Bose–Bose mixture on the zigzag chain at filling 3/4 + 1/4

Each site of the infinite zigzag chain (short bonds join i to i + 1, and long bonds i to i + 2) holds any number of bosons a and b, with n = n_a + n_b. A site has 2 short bonds and 2 long bonds.
H = −Σ_short K_ij − ½ Σ_long K_ij + Σ u_i, with K_ij = a_i†a_j + b_i†b_j + h.c. and u = 5n_a(n_a − 1) + 5n_b(n_b − 1) + 5n_a n_b.
Bound e, the lowest energy per site at mean density ⟨n_a⟩ = 3/4 and ⟨n_b⟩ = 1/4.

Bounds and percentage ranges are rounded outwards (lower ends down, upper ends up), and the tail's coefficients down. Gaps and other percentages come from the printed numbers.

Anderson's bound writes H as a sum of overlapping cluster Hamiltonians h, each at least its lowest level. A chemical potential handles the density: replacing u by v = u − 0.59n_a + 0.59n_b shifts e by −0.295. Each h conserves N = Σ n, so small N can be diagonalized (levels at or near the minimum are rounded down, to certified floors). For the tail of large N, h is bounded by a sum of one-site floors, since ±K_ij ≤ n_i + n_j, and minimizing over the composition gives u ≥ (15/4)n² − 5n. Of the coefficients of n_a and n_b, the lower is used for n.
A short bond has h = −K₁₂ + (1/3)(v₁ + v₂). On |a, b⟩, |ab, 0⟩ (symmetrized) it is [0, −2; −2, 5/3]. For N = 0…4 the lowest levels, with their (N_a, N_b), are 0, −1.197 (1, 0), −1.3334 (1, 1), −0.551 (2, 1), 1.41 (2, 2). For whole n the floor is 1.25n² − (859/300)n ≥ 3n − 6.7267 on each end, so h ≥ 3N − 13.4534, which is at least 1.5466 from N = 5 on.
A long bond has 1/2 times the h of a short bond.
So e ≥ 0.295 − 1.3334 − 0.6667 ≥ −1.706.

For the star of bonds around a site, let h be 0.6u − 1.28n_a − 0.73n_b at the centre, plus the mean of 0.29u − 0.45n_a − 0.21n_b − K over its 2 short neighbours, plus the mean of 0.11u − 0.12n_a − 0.07n_b − 0.5K over its 2 long neighbours. For N = 0…8 the lowest levels, with their (N_a, N_b), are 0, −1.696 (1, 0), −2.261 (2, 0), −2.595 (2, 1), −2.797 (3, 1), −2.8549 (3, 2), −2.797 (4, 2), −2.606 (4, 3), −2.27 (5, 3), and none is below −1.816 from there to N = 13. For whole n the floor is 2.25n² − 5.78n ≥ n − 4.56 on the centre, 0.54375n² − 1.45n ≥ n − 2.725 on each of 2 tips and 0.20625n² − 0.585n ≥ n − 3.04 on each of 2 tips, so h ≥ N − 16.09, which is at least −2.09 from N = 14 on. The stars add up to H with u replaced by u − 1.85n_a − 1.01n_b, so e ≥ 1.64 − 2.8549 ≥ −1.215.

Trial states bound e from above. The best Gutzwiller product of one-site states that was found has probabilities P(0), P(1), … ≈ 0.169, 0.669, 0.155, 0.007, <0.001, … with |⟨a⟩| = 0.70 and |⟨b⟩| = 0.45. From its unrounded amplitudes, on-site energy 1.199 and hopping −2.052 give e ≤ −0.853. Products of clusters of 2 sites, holding 1/2 of the short bonds, give −0.897. Matrix-product states of bond dimension 2, 4 and 8 give −0.991, −1.040 and −1.055.

In the table, a cluster's bonds first have equal weights within a class, each with its share of its ends. Then each u, n_a, n_b and bond gets its own weight. The chemical potential is optimized for every entry. Sectors up to the listed N are certified one by one, on symmetric states, which hold the lowest level by Perron–Frobenius. Gaps from the reweighted bounds to −1.055 are relative to T = 2.13, the size of the hopping energy in the matrix-product state.
clusters | sites | N ≤ | states in the largest sector | e ≥ (equal) | e ≥ (reweighted) | gap | seconds
bonds | 2, 2 | 18 | 50 | −1.703 | −1.703 | 30% | 2
pairs of adjacent bonds of one class | 3, 3 | 8 | 117 | −1.456 | −1.439 | 18% | 1
triangles | 3 | 8 | 117 | −1.429 | −1.429 | 18% | 0.5
two triangles on one bond | 4 | 10 | 1568 | −1.315 | −1.306 | 12% | 3
stars | 5 | 13 | 19100 | −1.234 | −1.214 | 7.5% | 27

Once averaged over the lattice's symmetries, a state has the same ⟨n⟩, ⟨u⟩ and ⟨K⟩ throughout each class, and reweighting exploits that. The optimum of the equally weighted stars has these uncertified averages:
part | averages | its best share of the class's u or K
α: 1 site of degree 4 | ⟨n⟩ = 1.00, ⟨u⟩ = 1.09 | 0.60
β: 2 sites of degree 1 | ⟨n⟩ = 1.01, ⟨u⟩ = 0.94 | 0.29
γ: 2 sites of degree 1 | ⟨n⟩ = 0.99, ⟨u⟩ = 0.76 | 0.11
2 short bonds α–β | ⟨K⟩ = 1.56 | 1.00
2 long bonds α–γ | ⟨K⟩ = 1.33 | 1.00
After reweighting, ⟨u⟩ = 1.02 on sites, ⟨K⟩ = 1.52 on short bonds and ⟨K⟩ = 1.42 on long bonds. Leaving the weights of n or of u unoptimized gives −1.225 or −1.227. With all weights free, also making equivalent sites agree on every P(n) up to n = 4 gives −1.212. At the reweighted optimum (−1.214) the 5-site cluster has N = 5, and P(n) ≈ 0.154, 0.697, 0.145, 0.004, <0.001, … on a site of degree 4, against 0.157, 0.692, 0.146, 0.005, <0.001, … in the matrix-product state. Thus −1.212 ≤ e ≤ −1.055, and the Gutzwiller bound is too high by 9.4% to 17% of T.

With the hopping scaled by s, using reweighted two triangles on one bond:
s | e ≥ | Gutzwiller e ≤
1/4 | −0.073 | 0.000
1/2 | −0.332 | −0.059
3/4 | −0.765 | −0.385
5/4 | −1.909 | −1.398
3/2 | −2.549 | −1.990
2 | −3.894 | −3.261
As e is concave in s, the true hopping energy at s = 1 is at least (−3.894 + 1.055)/1 = −2.839 and at most (−1.055 + 0.332)/0.5 = −1.446.